The best shape of cluster for the spinless t–V model on the breathing kagome lattice at n = 2/3

Spinless fermions move on an infinite two-dimensional lattice with sites A, B and C in each cell. Each cell's bonds, with the far end's cell offset in brackets, are of two types:
  α (up triangles): A–B, A–C, B–C, with t = 1, V = −1
  β (down triangles): B–A(1,0), C–A(0,1), B–C(1,−1), with t = 0.8, V = −0.8
Each site has four bonds.

  H = Σ_bonds [−t T_ij + V n_i n_j],

with T_ij = c†_i c_j + h.c. and n_i = c†_i c_i. There are n = 2/3 fermions per site, or 2 per cell, and e is the ground-state energy per site.

Which of these clusters of nine sites gives the highest lower bound on e? Sites are named by position, so B10 is site B of cell (1,0).
  (a) B01 C01 A02 B02 B10 C10 B11 C11 C20
  (b) A02 B02 A11 C11 A12 B12 C20 A21 C21
  (c) A01 B01 C01 A02 B02 C10 A11 A12 B12
  (d) A01 B01 C01 A02 B02 A10 C10 A11 B11
  (e) A01 B01 A02 B02 C10 A11 B11 C11 A12
  (f) A01 B01 C01 A02 A10 C10 A11 B11 C11
  (g) A01 B01 C01 A02 B02 C10 A11 B11 C11
  (h) A00 B00 C00 A01 B01 C01 A10 B10 C10
  (i) A01 B01 C01 A10 B10 C10 A11 B11 C11

Bounds are rounded outwards (lower ones down, upper ones up), and a tiny safety margin can shift even round values. Gaps come from the printed numbers.

Averaging a ground state over the lattice's symmetries keeps its energy and gives equivalent terms equal means. All sites are equivalent. So if a cluster operator h has the same total coefficient, for each type of term, as one cell of H − μ Σ n_i, then 3e − 2μ = ⟨h⟩, which is at least the lowest level λ of h over all sectors of particle number. Each bound has its own best μ, and a cluster's means refer to a mixture of the lowest states of h with the right density. A cell has three α bonds and three β bonds, so with the sites numbered as listed, equal weights are:
cluster | bonds | shape | weight of a bond (α, β) | of a site
(a) | α 12 34 56 78, β 16 23 48 79 | path | 3/4, 3/4 | 1/3
(b) | α 12 34 56 89, β 24 25 45 69 78 | triangle, six dangling sites | 3/4, 3/5 | 1/3
(c) | α 12 13 23 45 89, β 26 27 34 58 67 | two triangles, four dangling sites | 3/5, 3/5 | 1/3
(d) | α 12 13 23 45 67 89, β 27 28 34 78 | two triangles, four dangling sites | 1/2, 3/4 | 1/3
(e) | α 12 34 67 68 78, β 25 26 48 49 56 89 | three triangles, two dangling sites | 3/5, 1/2 | 1/3
(f) | α 12 13 23 56 78 79 89, β 26 27 34 67 | three triangles, two dangling sites | 3/7, 3/4 | 1/3
(g) | α 12 13 23 45 78 79 89, β 26 27 34 59 67 | three triangles, 6-ring | 3/7, 3/5 | 1/3
(h) | α 12 13 23 45 46 56 78 79 89, β 27 34 59 | three triangles, 6-ring | 1/3, 1 | 1/3
(i) | α 12 13 23 45 46 56 78 79 89, β 26 27 67 | four triangles | 1/3, 1 | 1/3

Upper bounds come from trial states. Uncorrelated sites, filled at random, have energy −0.8. A Hartree–Fock state in a tripled cell (densities that differ by up to 0.33 on equivalent sites) gives e ≤ −1.3511. Separate strips holding 8/9 of the bonds, in matrix-product states of bond dimension 50, give e ≤ −1.3389. A gap is the distance from a lower bound to −1.3511, relative to the energy −0.8 + 1.3511 = 0.5511 gained over the uncorrelated sites.

Each bound is at its best μ. N lists the particle numbers in one optimal mixture, with uncertified probabilities.
cluster | equal weights | optimized weights | gap | N | seconds
(a) | −1.7097 | −1.6858 | 61% | 5 (0.01), 6 (0.98), 7 (0.01) | 0.3
(b) | −1.6525 | −1.5941 | 44% | 5 (0.18), 6 (0.64), 7 (0.18) | 0.2
(c) | −1.5584 | −1.4298 | 14% | 3 (0.012), 4 (0.359), 5 (0.091), 6 (0.205), 7 (0.075), 9 (0.255), others (0.003) | 0.4
(d) | −1.5914 | −1.4289 | 14% | 4 (0.412), 5 (0.154), 6 (0.105), 9 (0.324), others (0.005) | 0.4
(e) | −1.5263 | −1.4234 | 13% | 4 (0.31), 5 (0.36), 9 (0.33) | 0.4
(f) | −1.5222 | −1.4168 | 12% | 3 (0.14), 4 (0.16), 5 (0.17), 6 (0.23), 9 (0.30) | 0.4
(g) | −1.4815 | −1.4219 | 13% | 4 (0.315), 5 (0.356), 9 (0.329) | 0.3
(h) | −1.5513 | −1.5296 | 32% | 6 | 0.1
(i) | −1.4735 | −1.4088 | 10% | 5 (0.74), 6 (0.01), 9 (0.25) | 0.1

Cluster (i) is best either way. Reweighting helps (d) most, by 0.1625.

The weights of (a), at μ = −0.92, round to
  h = −1.19 T_12 − 1.16 T_34 − 0.35 T_56 − 0.3 T_78 − 0.65 T_16 − 1.1 T_23 − 0.63 T_48 − 0.02 T_79 − 1.18 n_1 n_2 − 1.14 n_3 n_4 − 0.39 n_5 n_6 − 0.29 n_7 n_8 − 0.63 n_1 n_6 − 1.07 n_2 n_3 − 0.63 n_4 n_8 − 0.07 n_7 n_9 + 0.45 n_1 + 0.56 n_2 + 0.54 n_3 + 0.43 n_4 + 0.11 n_5 + 0.27 n_6 + 0.12 n_7 + 0.23 n_8 + 0.05 n_9.
With 0, 1, 2, … fermions the lowest levels are about 0.00, −1.41, −2.32, −2.82, −3.11, −3.221, −3.218, −3.215, −3.07, −2.64. The proved minimum gives e ≥ [−3.2212 − 0.92 × 2]/3 ≥ −1.6871. A separate certificate, not shown, has less rounded coefficients, and its own minimum over all particle numbers gives −1.6858.

The weights of (f), at μ = −1.15, round to
  h = −0.57 T_12 − 0.3 T_13 − 0.58 T_23 − 0.17 T_56 − 1.1(T_78 + T_79)/2 − 0.28 T_89 − 0.71 T_26 − 0.95 T_27 − 0.03 T_34 − 0.71 T_67 − 0.55 n_1 n_2 − 0.31 n_1 n_3 − 0.56 n_2 n_3 − 0.26 n_5 n_6 − 1.03(n_7 n_8 + n_7 n_9)/2 − 0.29 n_8 n_9 − 0.77 n_2 n_6 − 0.84 n_2 n_7 − 0.06 n_3 n_4 − 0.73 n_6 n_7 + 0.24 n_1 + 0.86 n_2 + 0.28 n_3 + 0.03 n_4 + 0.14 n_5 + 0.65 n_6 + 0.81 n_7 + 0.44(n_8 + n_9)/2.
The levels are about 0.00, −1.21, −1.74, −1.948, −1.951, −1.950, −1.953, −1.942, −1.923, −1.950. The proved minimum gives e ≥ [−1.9531 − 1.15 × 2]/3 = −1.4177. A separate certificate with less rounded coefficients gives −1.4168.

For (i), at μ = −1.17, h is the sum over rows of the coefficient times the average of the operators.
operators | equal share | mean at equal shares (uncertified) | optimized coefficient, rounded
T_ij on α bonds, total −3:
  T_12, T_23, T_46, T_56, T_78, T_79 | 2/3 | 0.28 | −2.52
  T_13, T_45, T_89 | 1/3 | 0.38 | −0.48
n_i n_j on α bonds, total −3:
  n_1 n_2, n_2 n_3, n_4 n_6, n_5 n_6, n_7 n_8, n_7 n_9 | 2/3 | 0.50 | −2.73
  n_1 n_3, n_4 n_5, n_8 n_9 | 1/3 | 0.40 | −0.27
n_i, total 3.51:
  n_1, n_3, n_4, n_5, n_8, n_9 | 2/3 | 0.59 | 1
  n_2, n_6, n_7 | 1/3 | 0.82 | 2.51
The terms that leave no choice add −2.4(T_26 + T_27 + T_67)/3 − 2.4(n_2 n_6 + n_2 n_7 + n_6 n_7)/3.
The levels are about 0.00, −1.09, −1.44, −1.82, −1.873, −1.885, −1.886, −1.885, −1.80, −1.890. The proved minimum gives e ≥ [−1.8901 − 1.17 × 2]/3 ≥ −1.4101. A separate certificate with less rounded coefficients gives −1.4088. Equal weights let ⟨n_2⟩ exceed ⟨n_1⟩ by 0.23, and the optimum brings both to about 0.67.

The gap 0.0577 of (i) splits among the terms of H by the difference of their uncertified means:
term | coefficient per site | mean in the bound | in the best trial state | part of the gap
T_ij on α bonds | −1 | 0.3294 | 0.3277 | 0.002
T_ij on β bonds | −0.8 | 0.3280 | 0.3233 | 0.004
n_i n_j on α bonds | −1 | 0.4556 | 0.4257 | 0.030
n_i n_j on β bonds | −0.8 | 0.4517 | 0.4240 | 0.022

Two shapes can share H, each adding its own λ. Pairing (i) with (a), (b), (c), (d), (e), (f), (g) or (h) gains nothing at this precision.

Result: −1.4088 ≤ e ≤ −1.3511, a gap of 10%. The lower bound comes from the separate certificate for cluster (i).

With V set to zero, the optimized bounds become (a) −1.0150, (b) −0.9174, (c) −0.6001, (d) −0.6001, (e) −0.6001, (f) −0.6001, (g) −0.6001, (h) −0.8310 and (i) −0.6001, so now (c), (d), (e), (f), (g) and (i) tie for best.